Blume–Capel model on the square lattice, with J₁, J₂, J₃, J₄, J₅ and D

The infinite square lattice consists of the integer points (x, y), with metric R² = x² + y². Each site has a spin S = 0 or ±1, and H = Σ J SᵢSⱼ + Σ D Sᵢ², counting each pair once, with couplings labelled by symmetry class.

class | R² | example | pairs per site
1 | 1 | (0,0) to (1,0) | 2
2 | 2 | (0,0) to (1,1) | 2
3 | 4 | (0,0) to (2,0) | 2
4 | 5 | (0,0) to (2,1) | 4
5 | 8 | (0,0) to (2,2) | 2

Bound the ground-state energy per site, E₀, for (J₁, J₂, J₃, J₄, J₅, D) = (3, −1, −1, −1, 1, −1), (12, 10, −1, −1, 1, −3) and (−8, −4, 3, 2, −1, 8).

With spatial averages Q = ⟨S²⟩ and C = ⟨SᵢSⱼ⟩, the energy per site is E = 2J₁C₁ + 2J₂C₂ + 2J₃C₃ + 4J₄C₄ + 2J₅C₅ + DQ. An inequality that holds in every state of a small cluster can be averaged over all the cluster's symmetry images. That makes it a linear constraint on these moments in any configuration, periodic or not. Below, a, b, c, … are the values on a cluster's sites, in order, and brackets give the classes of their pairs. Each step adds a constraint that the last optimum violates, and minimizes E again. The steps were picked from a wider search, with the final certificate known.

For (3, −1, −1, −1, 1, −1), E = −Q + 6C₁ − 2C₂ − 2C₃ − 4C₄ + 2C₅. Term by term, E ≥ −17 at the moments (Q, C₁, C₂, C₃, C₄, C₅) = (1, −1, 1, 1, 1, −1).
On the triangle a (0,0), b (1,0), c (2,1) [ab in class 1; bc in 2; ac in 4], the integer N = a+b−2c has ⟨N⟩ = 0 and ⟨N²⟩ = 6Q + 2C₁ − 4C₂ − 4C₄, so N(N−1) ≥ 0 gives L₁ = 3Q + C₁ − 2C₂ − 2C₄ ≥ 0. It was −2 at the last optimum; now linear programming gives E ≥ −15 at (1, −1, 0, 1, 1, −1).
On the right triangle a (0,0), b (2,0), c (0,1) [ac in 1; ab in 3; bc in 4], (a−2b+c)(a−2b+c−1) ≥ 0 gives L₂ = 3Q + C₁ − 2C₃ − 2C₄ ≥ 0. It was −2; now E ≥ −13 at (1, −1, 1, 1, 0, −1).
On the sites of L₁, ab − ac − bc ≥ −1 in all 3³ states, so L₃ = 1 + C₁ − C₂ − C₄ ≥ 0. It was −1; now E ≥ −11 at (1, −1, 0, 1, 0, −1).
On the sites of L₂, −ab + ac − bc ≥ −1 in all 3³ states, so L₄ = 1 + C₁ − C₃ − C₄ ≥ 0. It was −1; now E ≥ −9 at (1, −1, 1, 1, −1, −1).
On (0,0), (1,0), (2,2) [ab in 1; bc in 4; ac in 5], ab + ac + bc ≥ −1 in all 3³ states, so L₅ = 1 + C₁ + C₄ + C₅ ≥ 0. It was −2, but (1, −1, −1, −1, 1, −1) still reaches −9.
On (0,0), (1,1), (2,2) [ab, bc in 2; ac in 5], a² + c² + ab + 2ac + bc ≥ 0 in all 3³ states, so L₆ = Q + C₂ + C₅ ≥ 0. It was −1; now E ≥ −8 at (1, −1, −1/2, −1/2, 1/2, −1/2).
The certificate is E + 8 = 3L₃ + 2L₄ + L₅ + L₆ + 2(1 − Q), in which no term is negative. From above, a search of periodic cells suggests S = −1 where 2x + y ≡ 0, 1 mod 4; otherwise S = +1 (4-site cell). Per cell SᵢSⱼ sums to −4 over 8, 0 over 8, 0 over 8, 8 over 16 and −8 over 8 pairs, and the moments are (1, −1/2, 0, 0, 1/2, −1), so E₀ = −8.
Relative to the ordering energy (a uniformly random configuration’s energy minus this one’s), −2/3 + 8 = 22/3, the gap went 123%, 95%, 68%, 41%, 14%, 14%, 0, and dropping one constraint reopens it to 41% (L₃), 27% (L₄), 14% (L₅) or 14% (L₆). The simpler choice of S = −1 where x + y ≡ 0 mod 2; otherwise S = +1 (2-site √2×√2 cell) has moments (1, −1, 1, 1, −1, 1), so the certificate's nonzero term is L₆ = 3, and it lies 3 above the lower bound.

For (12, 10, −1, −1, 1, −3), E = −3Q + 24C₁ + 20C₂ − 2C₃ − 4C₄ + 2C₅. With L₁ to L₆, E ≥ −49 at (1, −1, −1, −1, 1, 0).
On (0,0), (2,1), (1,2) [bc in 2; ab, ac in 4], (b+c−2a)(b+c−2a−1) ≥ 0 gives L₇ = 3Q + C₂ − 4C₄ ≥ 0. It was −2; now E ≥ −48 at (1, −1, −1, −1/2, 1/2, 0).
On (0,0), (1,0), (0,1) [ab, ac in 1; bc in 2], ab + ac + bc ≥ −1 in all 3³ states, so L₈ = 1 + 2C₁ + C₂ ≥ 0. It was −2; now E ≥ −26 at (1, 0, −1, 1/2, 1/2, 0).
On the sites of L₆, ab + ac + bc ≥ −1 in all 3³ states, so L₉ = 1 + 2C₂ + C₅ ≥ 0. It was −1; now E ≥ −24 at (1, 0, −1, 1/2, 1/2, 1).
On the sites of L₇, b² + c² − ab − ac + 2bc ≥ 0 in all 3³ states, so L₁₀ = Q + C₂ − C₄ ≥ 0. It was −1/2; now E ≥ −23 at (1, 0, −1, 1, 0, 1).
The certificate is E + 23 = 2L₄ + 11L₈ + 2L₉ + 2L₁₀ + 5(1 − Q) + 3(1 + C₂). Take S = −1 where y ≡ 0 mod 2; otherwise S = +1 (2-site cell). Per cell SᵢSⱼ sums to 0 over 4, −4 over 4, 4 over 4, 0 over 8 and 4 over 4 pairs, which matches the optimum, so E₀ = −23.
Relative to the ordering energy, −2 + 23 = 21, the gap went 124%, 119%, 14%, 4.8%, 0, and dropping one constraint reopens it to 105% (L₈), 9.5% (L₉) or 4.8% (L₁₀). Dropping just L₄ costs nothing. For general couplings the multipliers are −2J₃ on L₄, J₁ + J₃ on L₈, 2J₅ on L₉, 2J₃ − 4J₄ on L₁₀, 2J₃ − 4J₄ − D on (1 − Q) and 2J₂ + 4J₄ − J₁ − 3J₃ − 4J₅ on (1 + C₂). Varying J₅ alone, the proof holds for 0 ≤ J₅ ≤ 7/4.

For (−8, −4, 3, 2, −1, 8), E = 8Q − 16C₁ − 8C₂ + 6C₃ + 8C₄ − 2C₅. With L₁ to L₁₀, E ≥ −40 at (0, 1, 1, −1, −1, 1).
On (0,0), (1,1) [in class 2], (b−a)(b−a−1) ≥ 0 gives L₁₁ = Q − C₂ ≥ 0. It was −1; now E ≥ −32 at (0, 1, 0, −1, −1, 1).
On (0,0), (2,2) [in class 5], (b−a)(b−a−1) ≥ 0 gives L₁₂ = Q − C₅ ≥ 0. It was −1, but (1, 1, 1, −1, −1, 1) still reaches −32.
On (0,0), (1,0), (2,0) [ab, bc in 1; ac in 3], (a−2b+c)(a−2b+c−1) ≥ 0 gives L₁₃ = 3Q − 4C₁ + C₃ ≥ 0. It was −2; now E ≥ −24 at (1, 1/2, 1, −1, −1, 1).
On (0,0), (2,0), (1,1) [ac, bc in 2; ab in 3], (2c−a−b)(2c−a−b−1) ≥ 0 gives L₁₄ = 3Q − 4C₂ + C₃ ≥ 0. It was −2; now E ≥ −20 at (1, 1, 1, 1, −1, 1).
On the sites of L₅, (b+c−2a)(b+c−2a−1) ≥ 0 gives L₁₅ = 3Q − 2C₁ + C₄ − 2C₅ ≥ 0. It was −2; now E ≥ −19 at (1, 1/2, 1/2, −1, −1, 1/2).
On the sites of L₁₃, −ab + ac − bc ≥ −1 in all 3³ states, so L₁₆ = 1 − 2C₁ + C₃ ≥ 0. It was −1; now E ≥ −18 at (1, 1, 1, 1, −1, 0).
On a (1,0), b (2,0), c (0,1), d (0,2), add these lines, whose means follow the arrows:
  2(a² + c²) + b² + d² → 6Q
  −3(ab + cd) → −6C₁
  −4ac → −4C₂
  3(ad + bc) → 6C₄
  −2bd → −2C₅
Over 3⁴ states the least sum is 0, so L₁₇ = 3Q − 3C₁ − 2C₂ + 3C₄ − C₅ ≥ 0. It was −5; now E ≥ −15/2 at (1, 0, 1/2, −1, −3/4, −1/4).
On the square a (0,−1), b (−1,0), c (1,0), d (0,1) [ab, ac, bd, cd in 2; ad, bc in 3], N = b+c−a−d has ⟨N⟩ = 0 and ⟨N²⟩ = 4Q − 8C₂ + 4C₃, so N(N−1) ≥ 0 gives L₁₈ = Q − 2C₂ + C₃ ≥ 0. It was −1; now E ≥ −6 at (1, 1/2, 1/2, 0, −1/2, −1).
On the centred square a (0,0), b (2,0), c (1,1), d (0,2), e (2,2), add:
  −(ac + bc + cd + ce) → −4C₂
  ab + ad + be + de → 4C₃
  ae + bd → 2C₅
Over 3⁵ states the least sum is −2, so L₁₉ = 1 − 2C₂ + 2C₃ + C₅ ≥ 0. It was −1; now E ≥ −16/3 at (1, 1, 1, 1, 1/3, −1).
The certificate is E + 16/3 = 4L₁₆ + (8/3)L₁₇ + (2/3)L₁₈ + (2/3)L₁₉ + (2/3)(1 − Q). Take S = −1 where x − y ≡ 0, 1, 2 mod 6; otherwise S = +1 (6-site cell). Per cell SᵢSⱼ sums to 4 over 12, 4 over 12, −4 over 12, −8 over 24 and 4 over 12 pairs, and the moments are (1, 1/3, 1/3, −1/3, −1/3, 1/3), so E₀ = −16/3.
Relative to the ordering energy, 16/3 + 16/3 = 32/3, the gap went 325%, 250%, 250%, 175%, 138%, 128%, 119%, 20%, 6.3%, 0, and dropping one constraint reopens it to 37% (L₁₆), 119% (L₁₇), 4.2% (L₁₈) or 6.3% (L₁₉). The simpler choice of S = −1 everywhere has moments (1, 1, 1, 1, 1, 1), so the certificate's nonzero term is L₁₉ = 2, and it lies (2/3)·2 = 4/3 above the lower bound.

The searches whose results were kept took 0.7 s.